Order of two Bloch levels at X in a rectangular lattice with plane group pg

A particle in the infinite continuum has H = −∇² + V, with

V = −C₁ + 0.6 C₂ − 0.8 C₃
C₁ = sin x sin y
C₂ = sin 2y
C₃ = cos x cos 2y

The coordinates are the phases bᵢ·r of the cell's reciprocal basis, so ∇² = ∂x² + 0.5∂y², with energies in units of ħ²b₁²/2m. Reciprocal vectors G = (h, j) have integer entries, and |G|² = h² + 0.5j².

At Bloch vector k = (1/2, 0), sector A is odd under (x, y) → (−x, y + π). Sector B is even under (−x, y + π). Bound their lowest levels, E_A and E_B, and Δ = E_B − E_A.

Bounds are rounded outwards (lower ones down, upper ones up). Percentages, and bounds on Δ for this V, come from the printed numbers.

Term by term V ≥ −(1×1 + 0.6×1 + 0.8×1) = −2.4, and subdividing the cell proves V ≥ v = −1.51.

Sector A has symmetrized waves of kinetic energy 0.25, 0.75, 0.75, …, of which eleven are needed.

function | kinetic energy t | mean square
f₁ = sin(x/2) | 0.25 | 1/2
f₂ = cos(x/2) cos y | 0.75 | 1/4
f₃ = cos(x/2) sin y | 0.75 | 1/4
f₄ = sin(3x/2) | 2.25 | 1/2
f₅ = sin(x/2) sin 2y | 2.25 | 1/4
f₆ = sin(x/2) cos 2y | 2.25 | 1/4
f₇ = cos(3x/2) sin y | 2.75 | 1/4
f₈ = sin(3x/2) cos 2y | 4.25 | 1/4
f₉ = cos(x/2) cos 3y | 4.75 | 1/4
f₁₀ = cos(x/2) sin 3y | 4.75 | 1/4
f₁₁ = cos(3x/2) sin 3y | 6.75 | 1/4

C₁f₁ = (1/2) f₃ − (1/2) f₇
C₂f₁ = f₅
C₃f₁ = −(1/2) f₆ + (1/2) f₈
Vf₁ = −0.5 f₃ + 0.6 f₅ + 0.4 f₆ + 0.5 f₇ − 0.4 f₈
C₁f₃ = (1/4) f₁ + (1/4) f₄ − (1/4) f₆ − (1/4) f₈
C₂f₃ = (1/2) f₂ − (1/2) f₉
C₃f₃ = −(1/4) f₃ − (1/4) f₇ + (1/4) f₁₀ + (1/4) f₁₁
Vf₃ = −0.25 f₁ + 0.3 f₂ + 0.2 f₃ − 0.25 f₄ + 0.25 f₆ + 0.2 f₇ + 0.25 f₈ − 0.3 f₉ − 0.2 f₁₀ − 0.2 f₁₁

So f₁ has energy θ = 0.25, and squared couplings (after normalization) w₃ = 0.5²/2 = 0.125, w₅ = 0.6²/2 = 0.18, w₆ = 0.4²/2 = 0.08, w₇ = 0.5²/2 = 0.125 and w₈ = 0.4²/2 = 0.08. Orthogonal to f₁ and f₃, H ≥ t + v ≥ 0.75 − 1.51 = −0.76. So E = −0.83 is a lower bound if the Schur complement of H − E on f₁ and f₃ is nonnegative. Each other function lowers that by at most the product of its couplings over t + v − E, which leaves 1/2 × [[a, b], [b, c]], with
a = 1.08 − 0.26/1.57 − 0.125/2.07 − 0.08/3.57 ≥ 0.831
c = 0.89 − 0.045/0.07 − 0.09375/1.57 − 0.02/2.07 − 0.03125/3.57 − 0.065/4.07 − 0.02/6.07 ≥ 0.149
|b| = |−0.25 − 0.05/1.57 − 0.05/2.07 + 0.05/3.57| ≤ 0.292
As a > 0 and ac ≥ b², E_A ≥ −0.83. From above, f₁ + u f₃ has energy (0.25 − 0.5 u + 0.475 u²)/(1 + 0.5 u²), and u = 0.59 gives E_A ≤ 0.11.

Sector B starts at t = 0.25, 0.75, 0.75, …, of which eleven are needed.

function | t | mean square
g₁ = cos(x/2) | 0.25 | 1/2
g₂ = sin(x/2) sin y | 0.75 | 1/4
g₃ = sin(x/2) cos y | 0.75 | 1/4
g₄ = cos(3x/2) | 2.25 | 1/2
g₅ = cos(x/2) cos 2y | 2.25 | 1/4
g₆ = cos(x/2) sin 2y | 2.25 | 1/4
g₇ = sin(3x/2) sin y | 2.75 | 1/4
g₈ = cos(3x/2) cos 2y | 4.25 | 1/4
g₉ = sin(x/2) sin 3y | 4.75 | 1/4
g₁₀ = sin(x/2) cos 3y | 4.75 | 1/4
g₁₁ = sin(3x/2) sin 3y | 6.75 | 1/4

C₁g₁ = (1/2) g₂ + (1/2) g₇
C₂g₁ = g₆
C₃g₁ = (1/2) g₅ + (1/2) g₈
Vg₁ = −0.5 g₂ − 0.4 g₅ + 0.6 g₆ − 0.5 g₇ − 0.4 g₈
C₁g₂ = (1/4) g₁ − (1/4) g₄ − (1/4) g₅ + (1/4) g₈
C₂g₂ = (1/2) g₃ − (1/2) g₁₀
C₃g₂ = (1/4) g₂ − (1/4) g₇ − (1/4) g₉ + (1/4) g₁₁
Vg₂ = −0.25 g₁ − 0.2 g₂ + 0.3 g₃ + 0.25 g₄ + 0.25 g₅ + 0.2 g₇ − 0.25 g₈ + 0.2 g₉ − 0.3 g₁₀ − 0.2 g₁₁

Here θ = 0.25, and w₂ = 0.5²/2 = 0.125, w₅ = 0.4²/2 = 0.08, w₆ = 0.6²/2 = 0.18, w₇ = 0.5²/2 = 0.125 and w₈ = 0.4²/2 = 0.08. Keeping g₁ and g₂, with E = −0.85 below 0.75 − 1.51:
a = 1.1 − 0.26/1.59 − 0.125/2.09 − 0.08/3.59 ≥ 0.854
c = 0.7 − 0.045/0.09 − 0.09375/1.59 − 0.02/2.09 − 0.03125/3.59 − 0.065/4.09 − 0.02/6.09 ≥ 0.103
|b| = |−0.25 + 0.05/1.59 + 0.05/2.09 − 0.05/3.59| ≤ 0.209
As a > 0 and ac ≥ b², E_B ≥ −0.85. From above, g₁ + u g₂ has energy (0.25 − 0.5 u + 0.275 u²)/(1 + 0.5 u²), and u = 0.94 gives E_B ≤ 0.02.

So far −0.96 ≤ Δ ≤ 0.85, which leaves the order open. Now let P project on a sector's n functions of least kinetic energy, listed above or not. Ritz's upper bound ignores the rest. Schur's lower bound keeps the couplings to them, but lowers V to −1.51 among them. Aronszajn's lowers W = V + 1.51 ≥ 0 to WP(PWP)⁻¹PW, and also bounds the second level, which Temple's inequality needs.

sector | n | Ritz (upper) | Schur | Aronszajn | Temple | (upper − best lower)/splitting | time
A | 1 | 0.25 | −0.90 | −0.80 | no bound | 1.1×10⁴% | 3 ms
A | 3 | 0.07 | −0.36 | −0.26 | −2.07 | 3496% | 3 ms
A | 8 | −0.130 | −0.154 | −0.153 | −0.323 | 244% | 3 ms
A | 21 | −0.14747 | −0.14801 | −0.14800 | −0.15680 | 5.6% | 4 ms
A | 47 | −0.14794003 | −0.14794015 | −0.14794015 | −0.14794532 | 0.0013% | 7 ms
B | 1 | 0.25 | −0.90 | −0.80 | no bound | 1.1×10⁴% | 2 ms
B | 3 | −0.01 | −0.30 | −0.24 | −1.75 | 2436% | 2 ms
B | 8 | −0.110 | −0.179 | −0.172 | −0.512 | 657% | 2 ms
B | 21 | −0.15669 | −0.15749 | −0.15746 | −0.16913 | 8.2% | 3 ms
B | 47 | −0.15737961 | −0.15737989 | −0.15737988 | −0.15739028 | 0.0029% | 4 ms
B | 107 | −0.15737986 | −0.15737987 | −0.15737987 | −0.15737987 | 0.00011% | 17 ms

Hence −0.00943984 ≤ Δ ≤ −0.00943971, and B is lower. The table's percentages take the splitting as 0.009439775. Among all the levels at this k (uncertified), E_A is band 2 and E_B is band 1.

First-order perturbation theory gives Δ = 0, missing the splitting. Second order gives 0.25 − 0.125/0.5 − 0.26/2 − 0.125/2.5 − 0.08/4 ≈ −0.200 for A, which is provably too low, by about 551% of |Δ|. For B it gives 0.25 − 0.125/0.5 − 0.26/2 − 0.125/2.5 − 0.08/4 ≈ −0.200, which is provably too low, by about 451% of |Δ|.

With λV in place of V, second order predicts Δ ≈ 0 at every λ.

λ | certified Δ
−1 | [0.00943, 0.00944]
0.25 | [−0.000689, −0.000688]
0.5 | [−0.00381, −0.00380]
1 | [−0.00944, −0.00943]
2 | [−0.00725, −0.00724]
4 | [−0.00176, −0.00175]